Two-dimensional NH⁷⁺ at a bond length of 0.3, odd in x: finding a lower bound with a short, complete proof

An electron moves in the xz plane around two fixed nuclei on the z axis: A, of charge 7, at z = −0.15, and B, of charge 1, at z = 0.15. Its distances are a from A and b from B. E is the lowest level that is odd in x. In atomic units, without the constant Coulomb energy between A and B,
  H = −∇²/2 + V, with V = −7/a − 1/b.
A large variational calculation gives E ≈ −13.2823 (computed), and the continuum for this symmetry starts at 0. The task is to prove a lower bound without a basis set.

Use the elliptic coordinates λ = 10(a + b)/3 and μ = 10(a − b)/3, and let p = λ² − μ², so that λ ≥ 1, −1 ≤ μ ≤ 1 and V = 40μ/p − 160λ/(3p). The lowest state is unique and has no nodes beyond those that its symmetry forces, so it is χ times a function of λ and μ, where χ = x. As ∇²χ = 0, ∇²(χf) = χΔf, where Δf = ∇²f + 2∇χ·∇f/χ. Then
  |∇λ|² = 400(λ² − 1)/(9p), |∇μ|² = 400(1 − μ²)/(9p), ∇λ·∇μ = 0, Δλ = 400λ/(3p), Δμ = −400μ/(3p).

The local energy of φ = χ exp(−S) is
  W = Hφ/φ = V + ΔS/2 − |∇S|²/2.
For any state ψ of this form, integration by parts gives ⟨ψ|H − W|ψ⟩ = ∫|∇ψ − ψ∇φ/φ|²/2 ≥ 0, so E ≥ inf W (Barta's inequality). Here S must be finite inside the region. It may have cusps, but no kink across a line, which would add a delta function to W. To be checked by hand, the proof must be short, so allow at most 20 terms in the numerator of W minus a constant, as one fraction in λ and μ. Limits are for ε → 0⁺. Proved bounds are rounded outwards.

A beam search adds simple terms to S one at a time, within that limit, with constants sized from the variational calculation. At each step it keeps up to three forms of S, judged by their gap to the computed E and the length of the numerator, and in all it tries about 120. The steps below retrace the winning form, and show in hindsight that all but the last fall short of the final bound. Each new term is compared with others that are picked afterwards, from those that do clearly worse, or from the best few of those that are too long for the search.

Start with S = αλ + βμ, for which
  W = −200α²(λ² − 1)/(9p) − 200β²(1 − μ²)/(9p) + 40(5α − 4)λ/(3p) + 40(3 − 5β)μ/(3p).
A search over simple configurations finds a few that bound inf W from above.
  At λ = 1, μ = 1 − ε (at B), εW tends to C₁ = 100α/3 − 100β/3 − 20/3, which must not be negative.
  At λ = 3, μ = −1 (on the axis, 0.30 from A), W is W₁ = −200α²/9 + 25α + 25β/3 − 25.
So inf W ≤ W₁ + C₁/4 = −200α²/9 + 100α/3 − 80/3 = −85/6 − 25(4α − 3)²/18. Whatever the coefficients, that is at most −14.16.

Some candidates for a term γf, with all the coefficients optimized (computed):
  f | terms in the numerator | best γ | inf W
  μ²/(5 + λ) | 24 | −0.23 | −13.45
  μ² | 7 | −0.030 | −13.44
  μ/(2 + λ) | 17 | no gain (meaning under about 1% of what is left to gain)
  μ²/λ | 13 | −0.064 | −13.68
  ln(3 + μ) | 11 | 0.52 | −13.52
Another candidate within the limit, ln(4 − μ), does better at this step. But the winning form has f = μ², for which Δf = 800(1 − 4μ²)/(9p), so that S = αλ + βμ + γμ² and
  W = 400γ(1 − μ²)/(9p) − 200α²(λ² − 1)/(9p) + 40(5α − 4)λ/(3p) + 40(3 − 5β)μ/(3p) − 400γμ²/(3p) − 200(1 − μ²)(β + 2γμ)²/(9p).
A search over simple configurations finds a few that bound inf W from above.
  At λ = 3, μ = 1 (on the axis, 0.30 from B), W is W₁ = −200α²/9 + 25α − 25β/3 − 50γ/3 − 15.
  At λ = 2, μ = −0.5 (0.23 from A), W is W₂ = −160α²/9 − 40β²/9 + 80βγ/9 − 40γ²/9 + 320α/9 + 80β/9 − 304/9.
  At λ = 3, μ = 0 (in the midplane), W is W₃ = −1600α²/81 − 200β²/81 + 200α/9 + 400γ/81 − 160/9.
  At λ = 3, μ = −1 (on the axis, 0.30 from A), W is W₄ = −200α²/9 + 25α + 25β/3 − 50γ/3 − 25.
So inf W ≤ W₁/6 + W₂/2 + W₃/4 + W₄/12 = −1570α²/81 − 230β²/81 + 40βγ/9 − 20γ²/9 + 355α/12 + 15β/4 − 475γ/162 − 311/12, which is concave. Whatever the coefficients, that is at most −13.39.

Some candidates for a term δf, with all the coefficients optimized (computed):
  f | terms in the numerator | best δ | inf W
  ln(λ) | 9 | −0.022 | −13.364
  λμ² | 13 | no gain
  1/(3 + μ) | 19 | 0.22 | −13.403
  μ/(2 + λ) | 27 | −0.039 | −13.433
  μ²/(2 + λ) | 27 | 0.036 | −13.433
  μ⁴ | 10 | no gain
The winning form has f = ln(λ), for which Δf = 400(1/λ² + 2)/(9p), so that S = αλ + βμ + γμ² + δ ln(λ) and
  W = −200δ(λ² − 1)/(9λ²p) + 400γ(1 − μ²)/(9p) + 200δ/(3p) + 40(5α − 4)λ/(3p) + 40(3 − 5β)μ/(3p) − 400γμ²/(3p) − 200(δ/λ + α)²(λ² − 1)/(9p) − 200(1 − μ²)(β + 2γμ)²/(9p).
A search over simple configurations finds a few that bound inf W from above.
  At λ = 1.4, μ = −1/3 (0.16 from A), W is W₁ = −150α²/13 − 1500αδ/91 − 1250β²/117 + 5000βγ/351 − 5000γ²/1053 − 3750δ²/637 + 2625α/52 + 625β/52 + 3125γ/234 + 76875δ/2548 − 2475/52.
  At λ = 2, μ = −2/3 (0.20 from A), W is W₂ = −75α²/4 − 75αδ/4 − 125β²/36 + 250βγ/27 − 500γ²/81 − 75δ²/16 + 75α/2 + 25β/2 − 175γ/18 + 225δ/16 − 75/2.
  At λ = 4, μ = 1 (on the axis, 0.45 from B), W is W₃ = −200α²/9 − 100αδ/9 − 25δ²/18 + 160α/9 − 40β/9 − 80γ/9 + 55δ/18 − 104/9.
  At λ = 3, μ = −2/3 (0.35 from A), W is W₄ = −1600α²/77 − 3200αδ/231 − 1000β²/693 + 8000βγ/2079 − 16000γ²/6237 − 1600δ²/693 + 1800α/77 + 400β/77 − 400γ/99 + 3800δ/693 − 240/11.
  At λ = 2, μ = 0 (in the midplane), W is W₅ = −50α²/3 − 50αδ/3 − 50β²/9 − 25δ²/6 + 100α/3 + 100γ/9 + 25δ/2 − 80/3.
So inf W ≤ 9W₁/50 + 9W₂/50 + 19W₃/50 + 11W₄/50 + W₅/25 = −125369α²/6552 − 93553αδ/6552 − 20231β²/6552 + 12475βγ/2457 − 18650γ²/7371 − 189925δ²/61152 + 952277α/32760 + 126697β/32760 − 3707γ/1170 + 9933629δ/917280 − 598457/23400, which is concave. Whatever the coefficients, that is at most −13.324.

Some candidates for a term ηf, with all the coefficients optimized (computed):
  f | terms in the numerator | best η | inf W
  1/λ | 11 | −0.015 | −13.344
  μ²/(0.5 + μ²) | 33 | −0.0041 | −13.349
  1/(3 + μ) | 29 | 0.22 | −13.329
  μ⁴/λ² | 20 | no gain
  μ³ | 11 | −0.0042 | −13.312
Another candidate within the limit, ln(4 − μ), does better at this step. But the winning form has f = μ³, for which Δf = 400(2μ − 5μ³)/(3p), so that S = αλ + βμ + γμ² + δ ln(λ) + ημ³.
The optimum has α ≈ 0.767, β ≈ 0.612, γ ≈ −0.0279, δ ≈ −0.0231 and η ≈ −0.00416. To leave room to round the coefficients, aim for E ≥ −13.315. No short proof of that is found, so settle for E ≥ −13.32.

Round the coefficients to fractions one at a time, optimizing the rest again. Repeat with larger denominators, and keep the shortest proof found. With S = 0.768λ + 0.612μ − 0.028μ² − 0.023 ln(λ) − 0.004μ³,
  p(V + 13.32) = 333λ²/25 − 160λ/3 + 40μ − 333μ²/25
  pΔS/2 = −23/(45λ²) − 46/45 + 256λ/5 − 56/45 − 124μ/3 + 224μ²/45 + 4μ³/3
  p|∇S|²/2 = 200(96/125 − 23/(1000λ))²(λ² − 1)/9 + 200(1 − μ²)(153/250 − 7μ/125 − 3μ²/250)²/9
The variables separate, as p(W + 13.32) = F + G with
  F = −22471/(45000λ²) − 1472/(1875λ) + 108659/9000 − 2528λ/1875 + 133λ²/625
  G = −56/45 − 4μ/3 − 1877μ²/225 + 4μ³/3 − 200(1 − μ²)(153/250 − 7μ/125 − 3μ²/250)²/9
Numerically, F is lowest near λ = 2.84, at 9.622, and G near μ = −0.33, at −9.600. As p > 0, it is enough to prove F ≥ 9.61 and G ≥ −9.61.
Clearing the denominators of F,
  N = 45000λ²(F − 9.61) = −22471 − 35328λ + 110845λ² − 60672λ³ + 9576λ⁴
Put λ = 1 + w, with w ≥ 0. Then
  N = 1950 + 42650w − 13715w² − 22368w³ + 9576w⁴
Rounding each coefficient down gives N ≥ 10Q, where
  Q = 195 + 4260w − 1380w² − 2240w³ + 957w⁴
    Its terms come closest to cancelling near w = 1.9, so try simple squares, including some that are small there, and choose among them by linear programming:
    = w(11 − 6w)²(139 + 106w)/4 + 195 + 221w/4 + w²/2 + 7w³ + 3w⁴
Clearing the denominators of G,
  M = 22500(9.61 + G) = 953 + 4272μ + 5348μ² − 4944μ³ − 5848μ⁴ + 672μ⁵ + 72μ⁶
Put μ = 1 − 2v, with 0 ≤ v ≤ 1. Then
  M = 525 + 38928v − 147088v² + 161408v³ − 22528v⁴ − 35328v⁵ + 4608v⁶ = 8v(1 − v)(2 − 3v)²(850 + 29v³) + 4(1 − v²)(2 − 3v)²(32 + 815v) + 521v³(1 − 2v²)² + (1 − v³)(13 + 224v + 192v² + 264v³) + 4v⁷
In the final forms, every term is a product of squares and of factors that are nonnegative in the allowed ranges, so W ≥ −13.32 everywhere, and E ≥ −13.32.